# Finding the square that refutes an approximate density matrix: 6 electrons in 5 orbitals of acrolein with its H5–C1–C2–C3 dihedral at 50°

Acrolein (C₃H₄O, SMILES C=CC=O, with its heavy atoms numbered from the left), turned about its C1–C2 bond so that the dihedral H5–C1–C2–C3 is 50° (from 0°). Bond lengths in Å: C1–C2 1.33; C2–C3 1.46. We keep 6 electrons in 5 localized RHF/cc-pVDZ orbitals, and freeze the other 24. Filled in the mean field: 1 = σ(C2–C3), 2 = p(O), 3 = π(C1–C2). Empty: 4 = π*(C1–C2), 5 = σ*(C2–C3). Only the repulsion integrals that round to at least 10 millihartree in size are kept, and the mean field of the others is included in h.

H = Σ h_pq E_pq + ½ Σ (pq|rs) (E_pq E_rs − δ_qr E_ps), where E_pq = a†_p↑ a_q↑ + a†_p↓ a_q↓. It is defined by these rounded integrals, in millihartree, with h_pq = h_qp and (pq|rs) = (qp|rs) = (rs|pq). Any others are zero.
h11 = −2916, h22 = −2248, h33 = −1992, h44 = −1697, h55 = −1855, h12 = 55, h13 = 44, h14 = −13, h15 = −12, h23 = −1, h25 = −43, h34 = 287, h45 = 73
(11|11) = 735, (11|22) = 307, (11|33) = 390, (11|44) = 391, (11|55) = 655, (22|22) = 751, (22|33) = 194, (22|44) = 191, (22|55) = 331, (33|33) = 433, (33|44) = 452, (33|55) = 383, (44|44) = 502, (44|55) = 389, (55|55) = 640
(13|13) = 25, (14|14) = 21, (15|15) = 151, (25|25) = 20, (34|34) = 128, (35|35) = 14, (45|45) = 18
(11|12) = 14, (11|14) = 13, (11|25) = 42, (11|34) = −111, (22|12) = −18, (22|15) = −50, (22|25) = −69, (22|34) = −36, (33|12) = 13, (33|15) = 62, (33|25) = 24, (33|34) = −14, (44|12) = 15, (44|15) = 79, (44|25) = 25, (55|25) = 37, (55|34) = −106
(12|15) = 18, (13|14) = −21, (13|35) = 11, (13|45) = −17, (14|35) = −13, (14|45) = 18, (15|34) = −35, (35|45) = −14

Proved bounds are rounded outwards. Means, estimates and other approximate numbers below are rounded one at a time, so a list of them can miss its exact total in the last digit, and one that shows as zero may just be small.

Several common approximations to the lowest energy E of 6 electrons aren't the energy of any state, so they can fall below E. When one does, its one- and two-electron density matrices must give a negative mean to some operator that is really nonnegative. The aim is to find a simple one, a square |A|² = A†A, since the same squares are what a rigorous lower bound would need.

## A trial state

H is small enough to diagonalize numerically, so we use the ground state and its energy to choose a short trial state, allowing up to six configurations and 20 determinants in all. For an upper bound, mix these configurations, where |220↑↓⟩ means a†_1↑ a†_1↓ a†_2↑ a†_2↓ a†_4↑ a†_5↓ acting on the vacuum, and so on:
φ1 = |22200⟩
φ2 = |22020⟩
φ3 = |02202⟩
φ4 = |↑2↓↑↓⟩ − |↑2↓↓↑⟩ − |↓2↑↑↓⟩ + |↓2↑↓↑⟩
φ5 = |220↑↓⟩ − |220↓↑⟩
φ6 = |↑2↓20⟩ − |↓2↑20⟩
The determinant |22200⟩ has the energy −2·2916 − 2·2248 − 2·1992 + 735 + 751 + 433 + 4·307 + 4·390 + 4·194 − 2·25 = −8879. By the Slater–Condon rules, the lower triangle of ⟨φi|H + 8879|φj⟩ is
φ1: 0
φ2: 128, 659
φ3: 151, 0, 2077
φ4: 96, 2, 2, 4984
φ5: 0, 146, 0, 176, 2128
φ6: 0, 88, 0, 292, −42, 2104
Take ψ = 100 φ1 − 19 φ2 − 7 φ3 − 2 φ4 + φ5 + φ6. Then ⟨ψ|H + 8879|ψ⟩ = −383000 and ⟨ψ|ψ⟩ = 10430, so E ≤ −8879 − 383000/10430 ≤ −8915.7.

## Three approximations

For each excited configuration φk, let v be its matrix element with φ1, d its diagonal element in the matrix above, and s = ⟨φk|φk⟩. Second-order (Epstein–Nesbet) perturbation theory gives it the amplitude −v/d and lowers the energy by v²/d. Treating the excitations as independent solves each 2 × 2 problem with φ1 exactly, which lowers the energy by √((d/2s)² + v²/s) − d/2s. The coupled electron pair approximation CEPA(0) keeps the couplings between the excitations, and solves Σ_l K_kl t_l = −v_k, with K the excited configurations' block of the matrix above. Each excitation then lowers the energy by −v t. We confine all three methods to these configurations, which we picked from the single and double excitations of φ1 in the ground state.

| configuration | v | d | s | second order | independent | CEPA(0) t | −v t |
| --- | --- | --- | --- | --- | --- | --- | --- |
| φ2 | 128 | 659 | 1 | 24.86 | 23.99 | −0.19915 | 25.49 |
| φ3 | 151 | 2077 | 1 | 10.98 | 10.92 | −0.07268 | 10.97 |
| φ4 | 96 | 4984 | 4 | 1.85 | 1.85 | −0.0204 | 1.96 |
| φ5 | 0 | 2128 | 2 | 0.00 | 0.00 | 0.016 | 0.00 |
| φ6 | 0 | 2104 | 2 | 0.00 | 0.00 | 0.011 | 0.00 |

The energies are about −8916.7 from second-order perturbation theory, −8915.8 from independent excitations and −8917.4 from CEPA(0). Diagonalizing gives E ≈ −8917.0 (computed, not proved), so one of them is too low. Consider CEPA(0).

## Its density matrices

The linear equations make ⟨u|H − E₁|u⟩ stationary, for u = φ1 + Σ t φ and E₁ the energy of φ1, and its value is then Σ v t. So the method's energy is Σ w ⟨u|H|u⟩ for these unnormalized vectors u and weights w, with the amplitudes rounded:
u1 = φ1 − 0.199 φ2 − 0.073 φ3 − 0.02 φ4 + 0.016 φ5 + 0.011 φ6, with w = 1
u2 = φ1, with w = −0.047284
The last weight makes Σ w ⟨u|u⟩ = 1. With these rounded amplitudes, taking the means of all one- and two-electron operators by the same rule gives the energy −8917.4 and the occupations (1.988, 2.000, 1.918, 0.082, 0.013), after rounding. Only φ1 has a negative weight. So a square can be negative only if it is smaller on u1 than on φ1, for their lengths.

## The search

Let P_pp = a_p↓ a_p↑ and P_pq = a_q↓ a_p↑ + a_p↓ a_q↑ remove singlet pairs, let R_pq = (√2 a_q↑ a_p↑, a_q↓ a_p↑ + a_q↑ a_p↓, √2 a_q↓ a_p↓) remove a triplet pair, and let S_pq = ½ a_p† σ a_q, with σ the Pauli matrices. Write P12 for P_pq with p = 1 and q = 2, and so on, and sum a vector's square over its components. Squares of the P and R make up the D condition, those of their adjoints the Q condition, and those of the E and S the G condition. In each of the six types P, R, P†, R†, E and S, start from an operator A that annihilates φ1, and an operator B that takes φ1, or another configuration, to the same place as A takes an excited configuration. The mean of |A + cB|² is least at c = −⟨A†B⟩/⟨B†B⟩, where it is ⟨A†A⟩ − ⟨A†B⟩²/⟨B†B⟩. To find such pairs, compute these means for every A that annihilates φ1 and every B of its type that doesn't, apart from the E_pp and S_pp.

Of the 28 pairs with |⟨A†B⟩| > 0.02 and ⟨B†B⟩ > 0.1, the table has the eight with the largest ⟨A†B⟩²/⟨B†B⟩, taking at most two of each type.

| A | B | ⟨A†A⟩ | ⟨A†B⟩ | ⟨B†B⟩ | least mean |
| --- | --- | --- | --- | --- | --- |
| P44 | P33 | 0.0398 | −0.1990 | 0.9580 | −0.0015 |
| P55 | P11 | 0.00533 | −0.07300 | 0.99283 | 0.0000 |
| P11† | P55† | 0.00533 | −0.07300 | 0.99256 | 0.0000 |
| P33† | P44† | 0.0401 | −0.1990 | 0.9580 | −0.0012 |
| E15 | E51 | 0.01146 | −0.14600 | 1.98619 | 0.0007 |
| E34 | E43 | 0.08076 | −0.39800 | 1.91689 | −0.0019 |
| S15 | S51 | 0.00859 | 0.10950 | 1.48964 | 0.0005 |
| S34 | S43 | 0.0606 | 0.2985 | 1.4377 | −0.0014 |

An operator can take part in several excitations, and then it needs a partner for each. So in each type, take up to ten operators from the leading pairs, and try every set of two to four of them that has an A and a B and is connected by means above 0.02 in size. The best set is the one whose matrix of means ⟨X†Y⟩ has the lowest eigenvalue, after a penalty for each extra operator. Of the 107 sets tried, here is the best in each type, unless it has only two operators, with the lower triangle of its matrix of means.

For adding a singlet pair:
P33†: 0.0401
P44†: −0.1990, 0.9580
P45†: 0.0320, 0.0000, 1.9097
Before rounding, its lowest eigenvalue is about −0.0017.

For moving an electron:
E34: 0.0808
E43: −0.3980, 1.9169
E51: 0.0400, −0.0109, 1.9862
Before rounding, its lowest eigenvalue is about −0.0025.

For moving an electron with a spin matrix:
S34: 0.0606
S43: 0.2985, 1.4377
S51: −0.0300, −0.0082, 1.4896
Before rounding, its lowest eigenvalue is about −0.0019.

## A negative square

Among the best sets of each type, the most negative eigenvalue is about −0.0025, and comes from moving an electron. Rounding its eigenvector gives the square
|E34 + 0.21 E43 − 0.02 E51|²
Its matrix elements ⟨u|·|u⟩ in u1 and u2 are about 0.001625 and 0.089000. With their weights these add up to about −0.00258, and exact arithmetic confirms that the sum is negative. In ψ, which is a real state, the same square has the mean 0.00171.

## Result

So it is proved that no state, pure or mixed, has these density matrices: they break the G condition. The lowest eigenvalues of the whole D, Q and G matrices, in these operators, are about −0.0017, −0.0017 and −0.0033. Imposing all three conditions and minimizing gives a lower bound of about −8918.4 (computed, not proved), which is 1.0 below the approximate energy. So these squares rule out the method's density matrices, but this bound doesn't rule out its energy.

# The same method for 6 electrons in 5 orbitals of acrolein with its H5–C1–C2–C3 dihedral at 88°

Acrolein (C₃H₄O, SMILES C=CC=O, with its heavy atoms numbered from the left), turned about its C1–C2 bond so that the dihedral H5–C1–C2–C3 is 88° (from 0°). Bond lengths in Å: C1–C2 1.33; C2–C3 1.46. We keep 6 electrons in 5 localized RHF/cc-pVDZ orbitals, and freeze the other 24. Filled in the mean field: 1 = σ(C2–C3), 2 = p(O), 3 = π(C1–C2). Empty: 4 = π*(C1–C2), 5 = σ*(C2–C3). Only the repulsion integrals that round to at least 10 millihartree in size are kept, and the mean field of the others is included in h.

H = Σ h_pq E_pq + ½ Σ (pq|rs) (E_pq E_rs − δ_qr E_ps), where E_pq = a†_p↑ a_q↑ + a†_p↓ a_q↓. It is defined by these rounded integrals, in millihartree, with h_pq = h_qp and (pq|rs) = (qp|rs) = (rs|pq). Any others are zero.
h11 = −2908, h22 = −2245, h33 = −2011, h44 = −1693, h55 = −1881, h12 = −59, h13 = 87, h14 = −29, h15 = −2, h23 = 2, h24 = 16, h25 = 47, h34 = 292, h45 = 124
(11|11) = 724, (11|22) = 305, (11|33) = 408, (11|44) = 373, (11|55) = 649, (22|22) = 745, (22|33) = 205, (22|44) = 190, (22|55) = 335, (33|33) = 422, (33|44) = 435, (33|55) = 396, (44|44) = 499, (44|55) = 367, (55|55) = 637
(13|13) = 30, (14|14) = 20, (15|15) = 151, (25|25) = 22, (34|34) = 118, (35|35) = 16, (45|45) = 14
(11|12) = −12, (11|14) = 29, (11|25) = −44, (11|34) = −107, (22|12) = 18, (22|15) = −51, (22|24) = −16, (22|25) = 72, (22|34) = −36, (33|12) = −13, (33|13) = −11, (33|15) = 57, (33|25) = −25, (33|34) = −28, (44|12) = −14, (44|13) = −10, (44|15) = 70, (44|25) = −23, (44|34) = 28, (44|45) = 11, (55|14) = 23, (55|15) = −12, (55|25) = −38, (55|34) = −101
(12|15) = −19, (13|14) = −22, (13|35) = 11, (13|45) = −15, (14|34) = −10, (14|35) = −11, (14|45) = 15, (15|34) = −30, (35|45) = −12

Several common approximations to the lowest energy E of 6 electrons aren't the energy of any state, so they can fall below E.

## A trial state

H is small enough to diagonalize numerically, so we use the ground state and its energy to choose a short trial state, allowing up to six configurations and 20 determinants in all. For an upper bound, mix these configurations, where |220↑↓⟩ means a†_1↑ a†_1↓ a†_2↑ a†_2↓ a†_4↑ a†_5↓ acting on the vacuum, and so on:
φ1 = |22200⟩
φ2 = |22020⟩
φ3 = |02202⟩
φ4 = |220↑↓⟩ − |220↓↑⟩
φ5 = |↑2↓↑↓⟩ − |↑2↓↓↑⟩ − |↓2↑↑↓⟩ + |↓2↑↓↑⟩
φ6 = |22↑↓0⟩ − |22↓↑0⟩
The determinant |22200⟩ has the energy −2·2908 − 2·2245 − 2·2011 + 724 + 745 + 422 + 4·305 + 4·408 + 4·205 − 2·30 = −8825. By the Slater–Condon rules, the lower triangle of ⟨φi|H + 8825|φj⟩ is
φ1: 0
φ2: 118, 533
φ3: 151, 0, 2023
φ4: 0, 270, 0, 1832
φ5: 82, 0, 0, 328, 4618
φ6: 0, 112, 0, 0, −32, 718
Take ψ = 100 φ1 − 23 φ2 − 7 φ3 + 4 φ4 − 2 φ5 + 3 φ6. Then ⟨ψ|H + 8825|ψ⟩ = −421670 and ⟨ψ|ψ⟩ = 10644, so E ≤ −8825 − 421670/10644 ≤ −8864.6.

## Three approximations

| configuration | v | d | s | second order | independent | CEPA(0) t | −v t |
| --- | --- | --- | --- | --- | --- | --- | --- |
| φ2 | 118 | 533 | 1 | 26.12 | 24.96 | −0.2499 | 29.49 |
| φ3 | 151 | 2023 | 1 | 11.27 | 11.21 | −0.07464 | 11.27 |
| φ4 | 0 | 1832 | 2 | 0.00 | 0.00 | 0.040 | 0.00 |
| φ5 | 82 | 4618 | 4 | 1.46 | 1.45 | −0.0204 | 1.67 |
| φ6 | 0 | 718 | 2 | 0.00 | 0.00 | 0.038 | 0.00 |

The energies are about −8863.9 from second-order perturbation theory, −8862.6 from independent excitations and −8867.4 from CEPA(0). Diagonalizing gives E ≈ −8867.0 (computed, not proved), so one of them is too low. Consider CEPA(0).

## Its density matrices

The linear equations make ⟨u|H − E₁|u⟩ stationary, for u = φ1 + Σ t φ and E₁ the energy of φ1, and its value is then Σ v t. So the method's energy is Σ w ⟨u|H|u⟩ for these unnormalized vectors u and weights w, with the amplitudes rounded:
u1 = φ1 − 0.25 φ2 − 0.075 φ3 + 0.04 φ4 − 0.02 φ5 + 0.038 φ6, with w = 1
u2 = φ1, with w = −0.075813
With these rounded amplitudes, taking the means of all one- and two-electron operators by the same rule gives the energy −8867.4 and the occupations (1.987, 2.000, 1.864, 0.133, 0.016), after rounding. Only φ1 has a negative weight. So a square can be negative only if it is smaller on u1 than on φ1, for their lengths.

## The search

Of the 38 pairs with |⟨A†B⟩| > 0.02 and ⟨B†B⟩ > 0.1, the table has the eight with the largest ⟨A†B⟩²/⟨B†B⟩, taking at most two of each type.

| A | B | ⟨A†A⟩ | ⟨A†B⟩ | ⟨B†B⟩ | least mean |
| --- | --- | --- | --- | --- | --- |
| P44 | P33 | 0.0625 | −0.2500 | 0.9298 | −0.0047 |
| P45 | P33 | 0.0096 | 0.0800 | 0.9298 | 0.0027 |
| P33† | P44† | 0.0657 | −0.2500 | 0.9298 | −0.0015 |
| P34† | P44† | 0.0098 | −0.0760 | 0.9298 | 0.0036 |
| E15 | E51 | 0.0120 | −0.1500 | 1.9831 | 0.0007 |
| E34 | E43 | 0.1348 | −0.5000 | 1.8662 | 0.0008 |
| S15 | S51 | 0.0090 | 0.1125 | 1.4874 | 0.0005 |
| S34 | S43 | 0.0968 | 0.3750 | 1.3953 | −0.0040 |

Of the 100 sets tried, here is the best in each type, unless it has only two operators, with the lower triangle of its matrix of means.

For adding a singlet pair:
P33†: 0.0657
P44†: −0.2500, 0.9298
P45†: 0.0800, 0.0000, 1.8609
Before rounding, its lowest eigenvalue is about −0.0046.

For moving an electron:
E34: 0.1348
E43: −0.5000, 1.8662
E51: 0.0400, −0.0130, 1.9831
E53: 0.0800, 0.0000, −0.0016, 1.8521
Before rounding, its lowest eigenvalue is about −0.0031.

For moving an electron with a spin matrix:
S34: 0.0968
S43: 0.3750, 1.3953
S53: −0.0600, 0.0000, 1.3890
Before rounding, its lowest eigenvalue is about −0.0062.

## A negative square

Among the best sets of each type, the most negative eigenvalue is about −0.0062, and comes from moving an electron with a spin matrix. Rounding its eigenvector gives the square
|S34 − 0.27 S43 + 0.04 S53|²
Its matrix elements ⟨u|·|u⟩ in u1 and u2 are about 0.00186 and 0.11175. With their weights these add up to about −0.00661, and exact arithmetic confirms that the sum is negative. In ψ, which is a real state, the same square has the mean 0.00337.

## Result

So it is proved that no state, pure or mixed, has these density matrices: they break the G condition. The lowest eigenvalues of the whole D, Q and G matrices, in these operators, are about −0.0052, −0.0049 and −0.0095. Imposing all three conditions and minimizing gives a lower bound of about −8868.5 (computed, not proved), which is 1.1 below the approximate energy. So these squares rule out the method's density matrices, but this bound doesn't rule out its energy.

# The same method for 7 electrons in 6 orbitals of the radical cation of azomethane with its C1–N2–N3–C4 dihedral at 95°

C₂H₆N₂⁺, the radical cation of azomethane (SMILES C/N=N/C, with its heavy atoms numbered from the left), turned about its N2–N3 bond so that the dihedral C1–N2–N3–C4 is 95° (from 180°). Bond lengths in Å: N2–N3 1.18. We keep 7 electrons in 6 localized ROHF/6-31G* orbitals of the doublet, and freeze the other 24. Filled in the mean field: 1 = σ(N2–N3), 2 = π(N2–N3), 3 = π′(N2–N3). Half filled: 4 = π*(N2–N3). Empty: 5 = π*′(N2–N3), 6 = σ*(N2–N3). Only the repulsion integrals that round to at least 30 millihartree in size are kept, and the mean field of the others is included in h.

H = Σ h_pq E_pq + ½ Σ (pq|rs) (E_pq E_rs − δ_qr E_ps), where E_pq = a†_p↑ a_q↑ + a†_p↓ a_q↓. It is defined by these rounded integrals, in units of 10 millihartree, with h_pq = h_qp and (pq|rs) = (qp|rs) = (rs|pq). Any others are zero.
h11 = −528, h22 = −399, h33 = −399, h44 = −350, h55 = −365, h66 = −363, h13 = −3, h14 = 8, h25 = −3, h26 = −7, h34 = −4
(11|11) = 89, (11|22) = 61, (11|33) = 62, (11|44) = 54, (11|55) = 61, (11|66) = 81, (22|22) = 55, (22|33) = 51, (22|44) = 51, (22|55) = 52, (22|66) = 60, (33|33) = 55, (33|44) = 47, (33|55) = 55, (33|66) = 60, (44|44) = 50, (44|55) = 50, (44|66) = 56, (55|55) = 58, (55|66) = 62, (66|66) = 80
(12|12) = 7, (13|13) = 8, (14|14) = 3, (15|15) = 3, (16|16) = 18, (23|23) = 4, (24|24) = 16, (25|25) = 3, (26|26) = 4, (35|35) = 16, (36|36) = 4, (45|45) = 3, (46|46) = 4, (56|56) = 5
(11|13) = 3, (11|14) = −4, (11|26) = 4, (22|26) = 3, (66|13) = 3, (66|14) = −3
(12|16) = 3, (12|24) = 5, (12|35) = 3, (12|46) = 4, (13|56) = 5, (15|36) = 3, (16|23) = −3, (16|24) = 11, (16|35) = 13, (16|45) = 4, (16|46) = −3, (23|24) = −5, (23|35) = −5, (24|35) = 12, (24|45) = 4, (35|45) = 4, (35|46) = −3

Several common approximations to the lowest energy E of 7 electrons aren't the energy of any state, so they can fall below E.

## A trial state

H is small enough to diagonalize numerically, so we use the ground state and its energy to choose a short trial state, allowing up to six configurations and 20 determinants in all. For an upper bound, mix these configurations, where |2↑↑2↓0⟩ means a†_1↑ a†_1↓ a†_2↑ a†_3↑ a†_4↑ a†_4↓ a†_5↓ acting on the vacuum, and so on:
φ1 = |222↑00⟩
φ2 = |2↑↑2↓0⟩ − |2↑↓2↑0⟩
φ3 = |220↑20⟩
φ4 = |↑2↑↑↓↓⟩ − 2|↑2↓↑↑↓⟩ + |↑2↓↑↓↑⟩ + |↓2↑↑↑↓⟩ − 2|↓2↑↑↓↑⟩ + |↓2↓↑↑↑⟩
φ5 = |022↑02⟩
φ6 = |↑↑220↓⟩ − |↓↑220↑⟩
The determinant |222↑00⟩ has the energy −2·528 − 2·399 − 2·399 − 350 + 89 + 55 + 55 + 4·61 + 4·62 + 2·54 + 4·51 + 2·51 + 2·47 − 2·7 − 2·8 − 3 − 2·4 − 16 = −1860. By the Slater–Condon rules, the lower triangle of ⟨φi|H + 1860|φj⟩ is
φ1: 0
φ2: −24, 175
φ3: 16, −24, 86
φ4: 78, −54, 48, 2730
φ5: 18, 0, 0, 48, 326
φ6: 22, −42, 0, 72, 18, 417
Take ψ = 200 φ1 + 19 φ2 − 27 φ3 − 4 φ4 − 10 φ5 − 7 φ6. Then ⟨ψ|H + 1860|ψ⟩ = −326254 and ⟨ψ|ψ⟩ = 41841, so E ≤ −1860 − 326254/41841 ≤ −1867.79.

## Three approximations

| configuration | v | d | s | second order | independent | CEPA(0) t | −v t |
| --- | --- | --- | --- | --- | --- | --- | --- |
| φ2 | −24 | 175 | 2 | 3.29 | 3.18 | 0.1016 | 2.44 |
| φ3 | 16 | 86 | 1 | 2.98 | 2.88 | −0.14532 | 2.33 |
| φ4 | 78 | 2730 | 12 | 2.23 | 2.21 | −0.0222 | 1.73 |
| φ5 | 18 | 326 | 1 | 0.99 | 0.99 | −0.050 | 0.90 |
| φ6 | 22 | 417 | 2 | 1.16 | 1.15 | −0.0365 | 0.80 |

The energies are about −1870.65 from second-order perturbation theory, −1870.41 from independent excitations and −1868.20 from CEPA(0). Diagonalizing gives E ≈ −1869.00 (computed, not proved), so two of them are too low. Consider second-order perturbation theory.

## Its density matrices

For u = φ1 + t φk, and E₁ the energy of φ1, ⟨u|H − E₁|u⟩ is 2tv + t²d, which is −v²/d at t = −v/d. So the method's energy is Σ w ⟨u|H|u⟩ for these unnormalized vectors u and weights w, with the amplitudes rounded:
u1 = φ1 + 0.137 φ2, with w = 1
u2 = φ1 − 0.186 φ3, with w = 1
u3 = φ1 − 0.029 φ4, with w = 1
u4 = φ1 − 0.055 φ5, with w = 1
u5 = φ1 − 0.053 φ6, with w = 1
u6 = φ1, with w = −4.090869
With these rounded amplitudes, taking the means of all one- and two-electron operators by the same rule gives the energy −1870.65 and the occupations (1.978, 1.957, 1.883, 1.043, 0.117, 0.022), after rounding. Only φ1 has a negative weight. So a square can be negative only if it is smaller on the other vectors, taken together, than on φ1, for their lengths.

## The search

Of the 38 pairs with |⟨A†B⟩| > 0.02 and ⟨B†B⟩ > 0.1, the table has the eight with the largest ⟨A†B⟩²/⟨B†B⟩, taking at most two of each type.

| A | B | ⟨A†A⟩ | ⟨A†B⟩ | ⟨B†B⟩ | least mean |
| --- | --- | --- | --- | --- | --- |
| P55 | P33 | 0.0346 | −0.1860 | 0.9178 | −0.0031 |
| R45 | R23 | 0.2315 | −0.4110 | 5.5764 | 0.2012 |
| P23† | P45† | 0.0188 | −0.1370 | 0.9172 | −0.0017 |
| P33† | P55† | 0.0346 | −0.1860 | 0.9178 | −0.0031 |
| R23† | R45† | 0.0563 | −0.4110 | 2.7516 | −0.0051 |
| E35 | E42 | 0.1594 | −0.2740 | 0.9568 | 0.0809 |
| E35 | E53 | 0.1594 | −0.3720 | 1.9258 | 0.0875 |
| S35 | S53 | 0.0532 | 0.2790 | 1.3779 | −0.0033 |

Of the 58 sets tried, here is the best in each type, unless it has only two operators, with the lower triangle of its matrix of means.

For moving an electron:
E16: 0.0324
E35: 0.0000, 0.1594
E42: −0.1060, −0.2740, 0.9568
E53: −0.1740, −0.3720, 0.0000, 1.9258
Before rounding, its lowest eigenvalue is about −0.0513.

## A negative square

Among the best sets of each type, the most negative eigenvalue is about −0.0513, and comes from moving an electron. Rounding its eigenvector gives the square
|E16 + 0.93 E35 + 0.36 E42 + 0.26 E53|²
Its matrix elements ⟨u|·|u⟩ in u1, u2, u3, u4, u5 and u6 are about 0.151338, 0.149229, 0.204882, 0.271651, 0.200476 and 0.264800. With their weights these add up to about −0.10569, and exact arithmetic confirms that the sum is negative. In ψ, which is a real state, the same square has the mean 0.05621.

## Result

So it is proved that no state, pure or mixed, has these density matrices: they break the G condition. The lowest eigenvalues of the whole D, Q and G matrices, in these operators, are about −0.0030, −0.0050 and −0.1030. Imposing all three conditions and minimizing gives a lower bound of about −1869.87 (computed, not proved), which rules out the approximate energy too, by 0.78.